Raising a lower bound a few operators at a time: 5 electrons in 4 orbitals of the radical C[C]=N with its C1–C2–N–H7 dihedral at 100°

The radical C₂H₄N (SMILES C[C]=N, with its heavy atoms numbered from the left), turned about its C2–N bond so that the dihedral C1–C2–N–H7 is 100° (from 180°). Bond lengths in Å: C2–N 1.24. We keep 5 electrons in 4 localized ROHF/cc-pVDZ orbitals of the doublet, and freeze the other 18. Filled in the mean field: 1 = sp(C2) − sp(N), 2 = π(C2–N). Half filled: 3 = π*(C2–N). Empty: 4 = π*′(C2–N).

Let a_p and b_p remove an up and a down electron from orbital p, and E_pq = a_p†a_q + b_p†b_q. Then H = Σ h_pq E_pq + ½ Σ (pq|rs) (E_pq E_rs − δ_qr E_ps) is defined by these rounded integrals, with h_pq = h_qp and (pq|rs) = (qp|rs) = (rs|pq). Any others are set to zero. That can drop small repulsion integrals, apart from their mean field, which we add to h. With that and the rounding, this H is only a model of the active space. Energies are in millihartree.
h11 = −2452, h22 = −2307, h33 = −1864, h44 = −1879, h12 = −37, h13 = 106, h14 = 105, h23 = −178, h24 = 99, h34 = 14
(11|11) = 589, (11|22) = 484, (11|33) = 424, (11|44) = 446, (22|22) = 513, (22|33) = 442, (22|44) = 460, (33|33) = 455, (33|44) = 448, (44|44) = 555
(12|12) = 34, (13|13) = 59, (14|14) = 68, (23|23) = 101, (24|24) = 45, (34|34) = 27
(11|12) = 20, (11|13) = −63, (11|14) = −67, (11|23) = 75, (11|24) = −50, (11|34) = 4, (22|12) = 8, (22|13) = −17, (22|14) = −28, (22|23) = 46, (22|24) = −24, (22|34) = −18, (33|12) = −19, (33|13) = 12, (33|14) = 6, (33|23) = −18, (33|34) = 2, (44|12) = 2, (44|13) = 21, (44|14) = 22, (44|23) = −31, (44|24) = 25, (44|34) = 3
(12|14) = −21, (12|23) = 21, (12|24) = −16, (12|34) = −5, (13|14) = 36, (13|23) = −54, (13|24) = 19, (13|34) = 7, (14|23) = −46, (14|24) = 31, (14|34) = 18, (23|24) = −50, (23|34) = −8, (24|34) = −4

E₀ is the lowest energy of this finite-basis H for N↑ = 3 up and N↓ = 2 down electrons. Write u_p = a_p†a_p and d_p = b_p†b_p for the occupations. ⟨H⟩ is linear in the moments, the expectation values of normal-ordered products, which make up the reduced density matrices (RDMs). As H is real, we can take the state to be real, so that a product and its adjoint have the same moment. Minimizing ⟨H⟩ over all values of the moments that meet a chosen set of necessary conditions is a semidefinite program, and gives a lower bound (the variational 2-RDM method, or bootstrap).

The N-representability conditions that we impose are:
- Sum rules: ⟨(N↑ − 3)X⟩ = ⟨(N↓ − 2)X⟩ = 0, where X is 1, a_p†a_q or b_p†b_q.
- Products of occupations have the moments of some probability distribution over determinants. Any other moment has the box bounds ±0.5.
- The square O†O has ⟨O†O⟩ ≥ 0 for every real combination O of the operators in a chosen basis, so that their moment matrix ⟨A†B⟩ is positive semidefinite. It has a block for each way of changing N↑ and N↓: a†a (with b†b and 1), a†b, b†a, aa, ba, bb, a†a†, a†b†, b†b†, a, b, a† and b†. Complete blocks give the P (pair), Q (hole pair) and G (particle–hole) conditions.

This H is small enough to diagonalize, so we do that first. To make a trial state, we take the main kets of the exact lowest state, and optimize and round their amplitudes. This trial state, which we don't normalize, gives an upper bound. In its kets, pq creates the singlet pair a_p†b_q† + a_q†b_p†, pp creates a_p†b_p†, and a lone p creates a_p†.
ψ = 200|11 22 3⟩ − 16|11 33 4⟩ − 12|11 44 3⟩ − 12|22 44 3⟩ − 11|14 33 2⟩ + 9|22 33 4⟩ + 7|11 22 4⟩ + 6|12 44 3⟩ + 6|22 44 1⟩ + 5|11 24 3⟩ − 5|13 22 4⟩ − 4|11 44 2⟩ + 4|24 33 1⟩ − 4|33 44 1⟩ + 4|33 44 2⟩ + 3|14 22 3⟩
Its energy is U ≈ −6863.010, and its correlation energy, counted from its first ket, is 23. The orbitals hold 1.97, 1.97, 1.02 and 0.04 electrons. By the gap we mean U minus the lower bound, and by a gain or loss a rise or fall of the lower bound. We also solve with complete blocks beforehand, and use that bound and E₀ to judge our progress and decide when to stop.

We start with the operators that come nearest to annihilating ψ, those whose ⟨A†A⟩ in ψ is under 0.5 times its average over all states with this number and spin:
Block a†a: all but the constant, u1, u2, u3, a4†a1, a4†a2, a4†a3, d1, d2, b3†b1, b3†b2, b4†b1 and b4†b2
Block a†b: all but a4†b1 and a4†b2
Block b†a: all but b3†a1, b3†a2, b3†a3, b4†a1, b4†a2 and b4†a3
Block aa: a4a1, a4a2, a4a3
Block ba: all but b1a1, b2a1, b1a2, b2a2, b1a3 and b2a3
Block bb: all but b2b1
Block a†b†: all but a4†b3† and a4†b4†
Block b†b†: all but b3†b4†
Block a: a4
Block b: b3, b4
Block a†: all but a4†
Block b†: b1†, b2†
The bound is then −7283.

At each step we look for single operators or small groups that would rule out the current minimizer, and shortlist them, mainly by cheap estimates that use ψ. We try each candidate by solving again, and keep the one that raises the bound most per operator. Those that we show or work through are picked afterwards: the winner, and a sample that favours large gains and violations. Choices are made before rounding, and ties or very near ties are broken arbitrarily. Gains, losses and computed bounds follow from the rounded gaps, so a very small gain or loss shows as zero. Moments, matrix entries, weights and other diagnostics are each rounded from unrounded values, so they can disagree in the last digits, or show as zero when small. Numbers are computed in floating point unless they are called proved. Proved bounds are rounded outwards, and the windows between them come from the printed numbers, as do percentages. By the minimizer we mean the optimal moments, taken near their analytic centre if they aren't unique.

The dual solution is a certificate: it writes ⟨H⟩ as the bound plus nonnegative terms, such as weighted squares. A term's slack is its value in ψ, so the slacks add up to the gap and show where the bound, or ψ, falls short. In a tight certificate, an operator's square can therefore have a large weight only if the operator nearly annihilates ψ. A certificate's split into squares isn't unique, so squares that we quote in different places can come from different splits. In tables, O combines the new operators, and perhaps some already in the basis, so that its square has a negative average at the minimizer.

Step 1. The gap is 420. We try 30 candidates, and show 8.
Slack in each block or other part of the certificate, leaving out any that rounds to zero: box bounds 399, determinants 2, a†a 11, a†b 2, b†a 1, ba 1, bb 1, a†b† 2, b†b† 1.
Terms with most slack, taking at most one from each block: 136(0.5 + ⟨a1†b1†b4a4⟩) has 60; 130(0.5 + ⟨b1†b2†b4b3⟩) has 56.
The off-diagonal moments that lower the minimizer's energy most, relative to ψ, are ⟨b1†b4⟩ = −0.5 (0.01 in ψ; coefficient 210 in ⟨H⟩, counting every term with this moment), ⟨a2†a4⟩ = −0.5 (0.02 in ψ; coefficient 198 in ⟨H⟩), ⟨d1a1†a4⟩ = 0.5 (0.04 in ψ; coefficient −134 in ⟨H⟩) and ⟨a1†b1†b4a4⟩ = −0.5 (−0.06 in ψ; coefficient 136 in ⟨H⟩).
add | O | ⟨O†O⟩ | in ψ | gain
a4†a2 | a1†a2 + u4 + 0.7 a4†a2 | −0.91 | 0.47 | 134
b4†b1 | a1†a4 + a2†a4 + 0.7 b4†b1 | −0.91 | 0.40 | 160
a4†b1 | a2†b3 + a2†b4 + a3†b3 − a4†b1 | −2.0 | 0.83 | 179
a4†b2 | a2†b3 − a2†b4 + a3†b3 + a4†b2 | −2.0 | 0.72 | 181
b4†a3 | b1†a3 + b1†a4 − 0.7 b4†a3 | −0.91 | 0.47 | 29
b1a2, b1a3, b2a3 | b3a4 + b4a4 + 0.5 b1a2 + 0.5 b1a3 − 0.5 b2a3 | −2.3 | 0.63 | 93
a4†b3† | a2†b1† − a2†b2† + a3†b1† + a4†b3† | −2.0 | 0.74 | 161
a4†b4† | a4†b4† + 0.8 a2†b1† + 0.8 a2†b2† + 0.8 a3†b1† − 0.8 a3†b2† | −2.2 | 0.76 | 199
We keep a4†b4†, which puts a pair into π*′(C2–N). The new certificate has a4†b4† in the square of a1†b1† + 0.66 a2†b2† + 0.46 a1†b2† + 0.19 a4†b4† + …, with weight 360, and its cross terms with a4†b4† supply all of the coefficient 136 of ⟨a1†b1†b4a4⟩ in ⟨H⟩.

Step 2. The gap is 220.8. We try 29 candidates, and show 9.
(a) The minimizer has ⟨a3†b2†b3a4⟩ = 0.5 (0.00 in ψ; coefficient −16 in ⟨H⟩), ⟨a2†b2†b3a4⟩ = 0.5 (0.08 in ψ; coefficient −100 in ⟨H⟩), ⟨d2⟩ = 0.99, ⟨d3⟩ = 0.02, ⟨u2d3⟩ = 0.01, ⟨u3d3⟩ = 0.01, ⟨u4d2⟩ = 0.02 and ⟨d3a2†a3⟩ = 0.00. For O = a2†b3 + a3†b3 + 0.7 a4†b2,
⟨O†O⟩ = [⟨d3⟩ − ⟨u2d3⟩] + [⟨d3⟩ − ⟨u3d3⟩] + 0.49[⟨d2⟩ − ⟨u4d2⟩] − 2⟨d3a2†a3⟩ − 1.4⟨a2†b2†b3a4⟩ − 1.4⟨a3†b2†b3a4⟩ = 0.01 + 0.01 + 0.48 + 0.00 − 0.70 − 0.70 = −0.90, against 0.37 in ψ.
Adding a4†b2 would constrain ⟨a2†b2†b3a4⟩, ⟨a1†b2†b3a4⟩ and ⟨a3†b2†b3a4⟩, whose box-bound terms have slack 42 + 41 + 8 = 91. It gains 87.9.
(b) The minimizer has ⟨a3†b2†b3a4⟩ = 0.5 (0.00 in ψ; coefficient −16 in ⟨H⟩) and ⟨a1†b2†b3a4⟩ = 0.5 (0.05 in ψ; coefficient −92 in ⟨H⟩). For A = a1†b2†, B = a3†b2† and C = a4†b3†,
⟨A†A⟩ = 1 − ⟨u1⟩ − ⟨d2⟩ + ⟨u1d2⟩ = 0.00
⟨A†B⟩ = −⟨a1†a3⟩ + ⟨d2a1†a3⟩ = 0.00, ⟨B†B⟩ = 1 − ⟨u3⟩ − ⟨d2⟩ + ⟨u3d2⟩ = 0.00
⟨A†C⟩ = ⟨a1†b2†b3a4⟩ = 0.5, ⟨B†C⟩ = ⟨a3†b2†b3a4⟩ = 0.5, ⟨C†C⟩ = 1 − ⟨u4⟩ − ⟨d3⟩ + ⟨u4d3⟩ = 0.96
So O = A + B − 0.7C has ⟨O†O⟩ = −0.93, against 0.40 in ψ.
Adding a4†b3† would constrain ⟨a2†b2†b3a4⟩, ⟨a1†b2†b3a4⟩, ⟨a1†b1†b3a4⟩, ⟨a2†b1†b3a4⟩ and 2 more, whose box-bound terms have slack 42 + 41 + 33 + 18 + 15 = 149. It gains 150.7.
(c) The minimizer has ⟨u2⟩ = 0.99 and ⟨u4⟩ = 0.03. For O = b2†a4 + 0.4 b3†a2,
⟨O†O⟩ = [⟨u4⟩ − ⟨u4d2⟩] + 0.16[⟨u2⟩ − ⟨u2d3⟩] − 0.8⟨a2†b2†b3a4⟩ = 0.01 + 0.16 − 0.40 = −0.23, against 0.11 in ψ.
Adding b3†a2 would constrain ⟨a2†b2†b3a4⟩ and ⟨a2†b1†b3a4⟩, whose box-bound terms have slack 42 + 18 = 60. It gains 52.3.
Gains from other candidates: b3†b2 → 139.9; a4†b1 and a4†b2 → 151.0; b3†a1 → 62.9; b1a1 → 25.9; b1a2 → 13.6; b1a3 → 5.5.
We keep a4†b3†, which puts a pair into π*(C2–N) and π*′(C2–N).

Step 3. The gap is 70.1. We try 24 candidates, and show 10.
Slack by part: box bounds 56, a†a 4, a†b 2, a†b† 7, b†b† 1.
Terms with most slack: 130(0.5 + ⟨b1†b2†b4b3⟩) has 56.
Off the diagonal, the energy is lowered most by ⟨b1†b2†b4b3⟩ = −0.5 (−0.07 in ψ; coefficient 130 in ⟨H⟩), ⟨a1†b1†b4a4⟩ = −0.10 (−0.06 in ψ; coefficient 136 in ⟨H⟩) and ⟨d1a1†a4⟩ = 0.067 (0.038 in ψ; coefficient −134 in ⟨H⟩).
The minimizer has ⟨b1†b2†b4b3⟩ = −0.5 (−0.07 in ψ; coefficient 130 in ⟨H⟩), ⟨d2⟩ = 0.97, ⟨d4⟩ = 0.02, ⟨d1d4⟩ = 0.00 and ⟨d2d3⟩ = 0.01. For O = b1†b4 − 0.4 b3†b2,
⟨O†O⟩ = [⟨d4⟩ − ⟨d1d4⟩] + 0.16[⟨d2⟩ − ⟨d2d3⟩] + 0.8⟨b1†b2†b4b3⟩ = 0.02 + 0.15 − 0.40 = −0.23, against 0.11 in ψ.
Adding b3†b2 would constrain ⟨b1†b2†b4b3⟩, whose box-bound term has slack 56. It gains 50.5.
Other candidates:
add | O | ⟨O†O⟩ | in ψ | gain
u2 | a1†a4 + 0.7 a1†a3 − 0.6 a2†a3 − 0.4 a3†a2 − 0.1 u2 + 0.1 u4 | −0.0032 | 0.016 | 0.9
a4†a1 | b1†b4 − 0.8 b2†b3 + 0.5 b2†b4 − 0.4 a3†a2 + 0.2 a4†a1 | −0.015 | 0.031 | 1.8
b3†b1 | b2†b4 + 0.4 b3†b1 | −0.23 | 0.11 | 42.7
b4†b1 | b2†b3 − 0.4 b4†b1 | −0.21 | 0.12 | 44.5
b4†b2 | b1†b3 + 0.4 b4†b2 | −0.23 | 0.11 | 45.2
b2b1 | b4b3 + 0.4 b2b1 | −0.24 | 0.10 | 45.8
a1†a2†, a3†a4† | a1†a2† + a3†a4† | −0.034 | 0 | 1.4
a2†a4†, a3†a4† | a2†a4† − a3†a4† | −0.025 | 0 | 1.4
b3†b4† | b1†b2† + 0.4 b3†b4† | −0.24 | 0.10 | 45.8
We keep b3†b2, which moves an electron from π(C2–N) to π*(C2–N). The new certificate has b3†b2 in the square of b1†b4 + 0.42 a2†a4 + 0.38 a1†a4 − 0.27 b3†b2 + …, with weight 241, and its cross terms with b3†b2 supply all of the coefficient 130 of ⟨b1†b2†b4b3⟩ in ⟨H⟩.

If a square averages to −v at the minimizer, forcing it up to zero should raise the bound by about kv²/2, where k is its stiffness. A new operator often gains more than that, since it allows other squares too. One extra solve gives the stiffness of every square: 1/k = gᵀ(∇²Φ)⁻¹g, where g is the gradient of that average with respect to the independent moments, and Φ = −μ Σ log det is the interior-point solver's barrier, summed over the blocks and scalar inequalities, at the central path's point with μ = gap/200. These estimates can be a poor guide, so we leave them out at steps where box bounds account for much of the gap, and out of a step's table, or its set of worked examples, if that has an estimate far above the gap.

Step 4. The gap is 19.55. We try 23 candidates, and show 8.
Slack by part: a†a 10.7, a†b 1.5, bb 0.5, a†b† 6.4, b†b† 0.5.
Terms with most slack: the square of b1†b4 + 0.44 a2†a4 + 0.42 a1†a4 − 0.39 a2†a3 + … with weight 223 has 9; the square of a1†b1† + 0.52 a2†b1† + 0.52 a2†b2† + 0.38 a1†b2† + … with weight 273 has 5.
(a) The minimizer has ⟨b1†b2†b4b3⟩ = −0.191 (−0.07 in ψ; coefficient 130 in ⟨H⟩), ⟨d1d2⟩ = 0.939 (0.971 in ψ), ⟨d1⟩ = 0.952, ⟨d2⟩ = 0.972, ⟨d3⟩ = 0.03, ⟨d4⟩ = 0.05 and ⟨d3d4⟩ = 0.02. For O = b1†b2† + 0.2 b3†b4†,
⟨O†O⟩ = [1 − ⟨d1⟩ − ⟨d2⟩ + ⟨d1d2⟩] + 0.04[1 − ⟨d3⟩ − ⟨d4⟩ + ⟨d3d4⟩] + 0.4⟨b1†b2†b4b3⟩ = 0.015 + 0.038 − 0.076 = −0.023, against 0.017 in ψ.
Adding b3†b4† would give the enlarged matrix the lowest eigenvalue −0.023, whose eigenvector's square has stiffness 5700, which suggests a gain of 1.5. It gains 2.74.
(b) The minimizer has ⟨d3d4⟩ = 0.016. For O = b4b3 + 0.2 b2b1,
⟨O†O⟩ = ⟨d3d4⟩ + 0.04⟨d1d2⟩ + 0.4⟨b1†b2†b4b3⟩ = 0.016 + 0.038 − 0.076 = −0.022, against 0.017 in ψ.
Adding b2b1 would give eigenvalue −0.023 and stiffness 5700, so we expect 1.5. It gains 2.74.
(c) The minimizer has ⟨u4⟩ = 0.063, ⟨d3⟩ = 0.029, ⟨u1u4⟩ = 0.037, ⟨d1d4⟩ = 0.00, ⟨d2d3⟩ = 0.003, ⟨a1†b3†b2a4⟩ = 0.001 and ⟨a1†b1†b4a4⟩ = −0.104. For O = b2†b3 − 0.6 a1†a4 − 0.3 b4†b1,
⟨O†O⟩ = [⟨d3⟩ − ⟨d2d3⟩] + 0.36[⟨u4⟩ − ⟨u1u4⟩] + 0.09[⟨d1⟩ − ⟨d1d4⟩] − 1.2⟨a1†b3†b2a4⟩ + 0.6⟨b1†b2†b4b3⟩ + 0.36⟨a1†b1†b4a4⟩ = 0.026 + 0.009 + 0.086 − 0.001 − 0.115 − 0.037 = −0.032, against 0.049 in ψ.
Adding b4†b1 would give eigenvalue −0.034 and stiffness 4300, so we expect 2.5. It gains 5.78.
Gains from other candidates: u3 → 1.46; a4†a1 → 4.12; a4†a2, b3†b1 and b4†b1 → 10.24; b4†b2 → 4.34; a4†b2 → 0.50.
We keep b4†b1, which moves an electron from sp(C2) − sp(N) to π*′(C2–N).

Step 5. The gap is 13.77. We try 22 candidates, and show 9.
Slack by part: a†a 7.7, a†b 1.0, bb 0.6, a†b† 4.0, b†b† 0.5.
Terms with most slack: the square of b1†b4 + 0.89 a1†a4 − 0.86 b2†b3 + 0.71 a2†a4 + … with weight 91 has 6.3; the square of a1†b1† + 0.97 a2†b2† + 0.72 a1†b2† + 0.53 a2†b1† + … with weight 144 has 2.5.
(a) The minimizer has ⟨u2d4⟩ = 0.020 (0.012 in ψ) and ⟨a2†b2†b4a4⟩ = −0.084 (−0.058 in ψ; coefficient 90 in ⟨H⟩). For A = a2†b4, B = a1†b3 and C = a4†b2,
⟨A†A⟩ = ⟨d4⟩ − ⟨u2d4⟩ = 0.0077
⟨A†B⟩ = −⟨a1†b4†b3a2⟩ = −0.0003, ⟨B†B⟩ = ⟨d3⟩ − ⟨u1d3⟩ = 0.016
⟨A†C⟩ = −⟨a2†b2†b4a4⟩ = 0.084, ⟨B†C⟩ = −⟨a1†b2†b3a4⟩ = −0.077, ⟨C†C⟩ = ⟨d2⟩ − ⟨u4d2⟩ = 0.93
So O = A − 0.5B − 0.13C has ⟨O†O⟩ = −0.0041, against 0.0023 in ψ.
Adding a4†b2 would give eigenvalue −0.0060 and stiffness 9800, so we expect 0.18. It gains 0.33.
(b) The minimizer has ⟨a1†b2†b4a4⟩ = −0.08 (−0.03 in ψ; coefficient 62 in ⟨H⟩) and ⟨a1†b1†b3a4⟩ = −0.08 (−0.04 in ψ; coefficient 72 in ⟨H⟩). For A = b2†b4, B = b1†b3, C = a4†a1 and D = a4†a2,
⟨A†A⟩ = ⟨d4⟩ − ⟨d2d4⟩ = 0.0146
⟨A†B⟩ = −⟨b1†b4†b3b2⟩ = 0.0023, ⟨B†B⟩ = ⟨d3⟩ − ⟨d1d3⟩ = 0.015
⟨A†C⟩ = ⟨a1†b2†b4a4⟩ = −0.082, ⟨B†C⟩ = ⟨a1†b1†b3a4⟩ = −0.084, ⟨C†C⟩ = ⟨u1⟩ − ⟨u1u4⟩ = 0.93
⟨A†D⟩ = ⟨a2†b2†b4a4⟩ = −0.084, ⟨B†D⟩ = ⟨a2†b1†b3a4⟩ = −0.053, ⟨C†D⟩ = ⟨a1†a2⟩ − ⟨u4a1†a2⟩ = 0.00, ⟨D†D⟩ = ⟨u2⟩ − ⟨u2u4⟩ = 0.93
So O = A + 0.8B + 0.2C + 0.13D has ⟨O†O⟩ = −0.012, against 0.032 in ψ.
Adding a4†a1 and a4†a2 would give eigenvalue −0.028 and stiffness 9900, so we expect 3.9. They gain 5.88, and separately they gain 2.87 and 1.69.
Gains from other candidates: u1 → 2.23; u2 → 2.16; d1 → 2.12; b3†b1 → 2.89; b4†b2 → 3.39; a2†a3†, a2†a4† and a3†a4† → 0.66; b3†b4† → 0.94.
We keep b4†b2, which moves an electron from π(C2–N) to π*′(C2–N).

Step 6. The gap is 10.38. We try 21 candidates, and show 7.
Off the diagonal, the energy is lowered most by ⟨d1b2†b3⟩ = −0.04 (0.00 in ψ; coefficient 150 in ⟨H⟩), ⟨u1b2†b3⟩ = −0.04 (0.00 in ψ; coefficient 150 in ⟨H⟩) and ⟨d1a1†a4⟩ = 0.08 (0.04 in ψ; coefficient −134 in ⟨H⟩).
add | lowest eigenvector of the enlarged matrix | eigenvalue −v | eigenvector's square in ψ | k | kv²/2 | gain
u1 | 0.6 a1†a4 + 0.4 a2†a4 + 0.4 b1†b4 − 0.1 u1 + … | −0.018 | 0.019 | 8600 | 1.4 | 2.92
u1, a4†a1, a4†a2 | 0.5 b1†b4 − 0.4 b2†b3 + 0.4 b1†b3 + 0.4 a1†a4 + … | −0.034 | 0.016 | 7200 | 4.2 | 7.74
u2, b3†b1 | 0.6 a1†a4 + 0.4 a2†a4 + 0.3 b2†b4 + 0.3 b1†b4 + … | −0.026 | 0.018 | 8900 | 3.0 | 5.60
a4†a3 | 0.7 b1†b4 + 0.4 a2†a4 + 0.3 a1†a4 + 0.04 a4†a3 + … | −0.0012 | 0.0073 | 110000 | 0.08 | 0.24
d2 | 0.6 a1†a4 + 0.4 a2†a4 + 0.4 b1†b4 − 0.1 d2 + … | −0.016 | 0.016 | 11000 | 1.4 | 2.66
a1†a2†, a1†a4† | 0.7 a1†a2† − 0.7 a1†a4† | −0.0066 | 0 | 12000 | 0.26 | 0.43
b3†b4† | 0.9 b1†b2† + 0.2 b2†b3† + 0.2 b1†b3† + 0.08 b3†b4† + … | −0.0027 | 0.00083 | 61000 | 0.22 | 0.27
We keep u1, which counts the up electrons in sp(C2) − sp(N).

Step 7. The gap is 7.46. We try 19 candidates, and show 8.
Slack by part: a†a 4.7, a†b 0.4, bb 0.2, a†b† 1.9, b†b† 0.3.
(a) The minimizer has ⟨b1†b2†b4b3⟩ = −0.098 (−0.071 in ψ; coefficient 130 in ⟨H⟩). For A = b2†b4, B = a4†a2 and C = b3†b1,
⟨A†A⟩ = ⟨d4⟩ − ⟨d2d4⟩ = 0.0091
⟨A†B⟩ = ⟨a2†b2†b4a4⟩ = −0.066, ⟨B†B⟩ = ⟨u2⟩ − ⟨u2u4⟩ = 0.95
⟨A†C⟩ = ⟨b1†b2†b4b3⟩ = −0.098, ⟨B†C⟩ = ⟨a2†b3†b1a4⟩ = 0.00, ⟨C†C⟩ = ⟨d1⟩ − ⟨d1d3⟩ = 0.96
So O = A + 0.1B + 0.1C has ⟨O†O⟩ = −0.0046, against 0.0053 in ψ.
Adding a4†a2 and b3†b1 would give eigenvalue −0.019 and stiffness 17000, so we expect 3.1. They gain 4.32, and separately they gain 1.77 and 2.77.
(b) The minimizer has ⟨b1†b2†b4b3⟩ = −0.098 (−0.071 in ψ; coefficient 130 in ⟨H⟩) and ⟨a1†b1†b3a4⟩ = −0.08 (−0.04 in ψ; coefficient 72 in ⟨H⟩). For A = b2†b4, B = a1†a4 and C = b3†b1,
⟨A†A⟩ = ⟨d4⟩ − ⟨d2d4⟩ = 0.0091
⟨A†B⟩ = ⟨a1†b4†b2a4⟩ = 0.0023, ⟨B†B⟩ = ⟨u4⟩ − ⟨u1u4⟩ = 0.018
⟨A†C⟩ = ⟨b1†b2†b4b3⟩ = −0.098, ⟨B†C⟩ = ⟨a1†b1†b3a4⟩ = −0.079, ⟨C†C⟩ = ⟨d1⟩ − ⟨d1d3⟩ = 0.96
So O = A + 0.4B + 0.13C has ⟨O†O⟩ = −0.0037, against 0.010 in ψ.
Adding b3†b1 would give eigenvalue −0.013 and stiffness 24000, so we expect 2.0. It gains 2.77.
Gains from other candidates: the constant → 0.41; u3 → 0.39; a4†a1 and a4†a2 → 4.82; a4†a1, a4†a2 and b3†b1 → 6.55; a4†b2 → 0.46; b3†b4† → 0.38.
We keep b3†b1, which moves an electron from sp(C2) − sp(N) to π*(C2–N).

Step 8. The gap is 4.69. We try 18 candidates, and show 10.
Terms with most slack: the square of a1†a4 + 0.68 a2†a4 + 0.62 b1†b4 − 0.5 b2†b3 + … with weight 182 has 3.0.
Off the diagonal, the energy is lowered most by ⟨a2†a4⟩ = 0.000 (0.021 in ψ; coefficient 198 in ⟨H⟩), ⟨a1†a4⟩ = 0.018 (0.036 in ψ; coefficient 210 in ⟨H⟩) and ⟨b1†b2†b4b3⟩ = −0.094 (−0.071 in ψ; coefficient 130 in ⟨H⟩).
add | eigenvector | −v | in ψ | k | kv²/2 | gain
1 | 0.4 u1 − 0.4 a2†a4 + 0.3 a3†a2 − 0.4 + … | −0.0038 | 0.0012 | 36000 | 0.26 | 0.40
a4†a1 | 0.7 b1†b4 + 0.3 b1†b3 + 0.3 b2†b4 + 0.09 a4†a1 + … | −0.0065 | 0.0049 | 56000 | 1.2 | 1.77
a4†a1, a4†a2 | 0.5 b2†b3 − 0.5 b1†b4 − 0.5 b2†b4 − 0.3 b1†b3 + … | −0.014 | 0.0016 | 25000 | 2.5 | 3.78
a4†a2 | 0.6 b2†b4 − 0.6 b2†b3 + 0.3 a1†a4 + 0.1 a4†a2 + … | −0.0067 | 0.0049 | 42000 | 0.94 | 1.55
d2 | 0.4 a2†a4 − 0.3 a3†a2 − 0.3 u1 + 0.3 d2 + … | −0.0022 | 0.0022 | 38000 | 0.09 | 0.23
a4†b1 | 0.7 a3†b4 + 0.6 a1†b4 + 0.2 a2†b4 − 0.1 a4†b1 + … | −0.0042 | 0.00087 | 17000 | 0.15 | 0.23
a4†b2 | 0.6 a2†b4 − 0.5 a3†b4 + 0.3 a1†b4 − 0.1 a4†b2 + … | −0.0039 | 0.00068 | 12000 | 0.09 | 0.16
b2b1 | 0.9 b4b3 − 0.4 b4b2 + 0.2 b4b1 + 0.07 b2b1 + … | −0.0016 | 0.00054 | 67000 | 0.09 | 0.09
a1†a2†, a1†a3† | 0.7 a1†a2† + 0.7 a1†a3† | −0.0050 | 0 | 13000 | 0.16 | 0.26
b3†b4† | 0.9 b1†b2† + 0.4 b1†b3† + 0.2 b2†b3† + 0.07 b3†b4† + … | −0.0016 | 0.00054 | 67000 | 0.09 | 0.09
We keep a4†a1 and a4†a2.

Step 9. The gap is 0.909. We try 17 candidates, and show 8.
(a) The minimizer has ⟨a3†b1†b4a4⟩ = −0.052 (−0.029 in ψ; coefficient 36 in ⟨H⟩) and ⟨b1†b2†b4b3⟩ = −0.076 (−0.071 in ψ; coefficient 130 in ⟨H⟩). For A = b1†b4, B = b3†b2, C = a4†a1 and D = a4†a3,
⟨A†A⟩ = ⟨d4⟩ − ⟨d1d4⟩ = 0.01228
⟨A†B⟩ = −⟨b1†b2†b4b3⟩ = 0.0762, ⟨B†B⟩ = ⟨d2⟩ − ⟨d2d3⟩ = 0.973
⟨A†C⟩ = ⟨a1†b1†b4a4⟩ = −0.0628, ⟨B†C⟩ = ⟨a1†b3†b2a4⟩ = −0.004, ⟨C†C⟩ = ⟨u1⟩ − ⟨u1u4⟩ = 0.965
⟨A†D⟩ = ⟨a3†b1†b4a4⟩ = −0.0519, ⟨B†D⟩ = ⟨a3†b3†b2a4⟩ = −0.002, ⟨C†D⟩ = ⟨a1†a3⟩ − ⟨u4a1†a3⟩ = 0.002, ⟨D†D⟩ = ⟨u3⟩ − ⟨u3u4⟩ = 0.97
So O = A − 0.08B + 0.06C + 0.05D has ⟨O†O⟩ = −0.00045, against 0.0026 in ψ.
Adding a4†a3 would give eigenvalue −0.0033 and stiffness 54000, so we expect 0.29. It gains 0.465.
(b) The minimizer has ⟨a3†b1†b4a4⟩ = −0.052 (−0.029 in ψ; coefficient 36 in ⟨H⟩). For A = a3†b4, B = a1†b4 and C = a4†b1,
⟨A†A⟩ = ⟨d4⟩ − ⟨u3d4⟩ = 0.0015
⟨A†B⟩ = −⟨d4a1†a3⟩ = 0.0017, ⟨B†B⟩ = ⟨d4⟩ − ⟨u1d4⟩ = 0.005
⟨A†C⟩ = −⟨a3†b1†b4a4⟩ = 0.052, ⟨B†C⟩ = −⟨a1†b1†b4a4⟩ = 0.063, ⟨C†C⟩ = ⟨d1⟩ − ⟨u4d1⟩ = 0.96
So O = A + 0.6B − 0.1C has ⟨O†O⟩ = −0.0030, against 0.0013 in ψ.
Adding a4†b1 would give eigenvalue −0.0030 and stiffness 34000, so we expect 0.15. It gains 0.205.
Gains from other candidates: the constant → 0.081; b1a1 and b1a3 → 0.014; b2b1 → 0.011; a1†a4†, a2†a4† and a3†a4† → 0.254; a2†a4† and a3†a4† → 0.192; b3†b4† → 0.011.
We keep a4†a3, which moves an electron from π*(C2–N) to π*′(C2–N).

With 10 operators added, the bound is −6863.454 and the gap is 0.444. We stop here, because little is left to gain in this way.

To judge what completing one block would gain, we can add up kv²/2 over the negative eigenvectors that it would have at the last minimizer:
block | lowest eigenvalue | Σ kv²/2 | gain
a†a | −0.0022 | 0.11 | 0.173
a†b | −0.0032 | 0.16 | 0.147
b†a | 0.0004 | 0 | 0.000
aa | 0.0084 | 0 | 0.000
ba | −0.0023 | 0.10 | 0.088
bb | −0.00031 | 0.008 | 0.014
a†a† | −0.0036 | 0.093 | 0.154
b†b† | −0.00031 | 0.008 | 0.014
Completing every block, which gives all of P, Q and G, would leave a gap of 0.223. Adding the T1 and T2 conditions as well, ⟨O†O + OO†⟩ ≥ 0 for every cubic O, would leave 0.107.

A cheaper search takes the candidate with the highest score per operator at each step, without trying the others. Let −v be the lowest eigenvalue that the candidate's block would have at the minimizer, and s the average in ψ of that eigenvector's square. From the same start, each score picks up to 10 operators, and stops sooner if it finds no candidate that fits. These are its picks, and the gap after each:
By the violation v: a4†b4† → 220.8; a4†b3† → 70.1; b3†b2 → 19.55; b4†b1 → 13.77; b4†b2 → 10.38; u1 → 7.46; b3†b1 → 4.69; a4†a1 and a4†a2 → 0.909; a4†a3 → 0.444.
By the relative violation v/(v + s): a4†b4† → 220.8; a4†b3† → 70.1; b3†b2 → 19.55; a4†b2 → 19.05; b2b1 → 16.52; a1†a2† and a1†a3† → 16.26; a1†a4† → 15.90; a2†a3† → 15.87; a2†a4† → 15.79.
By their product v²/(v + s): a4†b4† → 220.8; a4†b3† → 70.1; b3†b2 → 19.55; b4†b2 → 15.21; b4†b1 → 10.38; u1 → 7.46; b3†b1 → 4.69; a4†a1 and a4†a2 → 0.909; a4†b2 → 0.794.
The search above left 0.444 after 10 operators.

The sum-of-squares certificate for the conditions that we chose, rounded to rational numbers and verified in exact arithmetic, proves E₀ ≥ −6863.455. These are some of its main squares:
weight | operator | slack
339 | a1†b1† + 0.18 a2†b1† + 0.16 a2†b2† − 0.16 a4†b1† + … | 0.008
219 | a1†a4 − 0.51 b2†b3 + 0.39 b1†b4 + 0.31 b1†b3 + … | 0.113
204 | a2†b2† + 0.36 a1†b2† + 0.17 a3†b3† + 0.15 a1†b3† + … | 0.006
172 | b1†b4 + 0.39 b1†b3 + 0.29 a2†a4 + 0.22 a3†a1 + … | 0.084
143 | a2†a4 + 0.37 a3†a4 − 0.31 b2†b3 + 0.21 b1†b3 + … | 0.058
120 | b2†b4 − 0.43 b2†b3 + 0.29 b3†b4 + 0.25 a1†a3 + … | 0.053
Since a1†b1† puts an electron into the nearly full sp(C2) − sp(N), it nearly annihilates ψ, and its square averages to only 0.0058 there.
Since a1†a4 puts an electron into the nearly full sp(C2) − sp(N), it nearly annihilates ψ, and its square averages to only 0.011 there.

With the trial state, we have proved −6863.455 ≤ E₀ ≤ −6863.010, a window of 0.445, or 1.9% of ψ's correlation energy. Our earlier diagonalization gave E₀ ≈ −6863.117, so the lower bound is off by 0.338 and the upper by 0.107.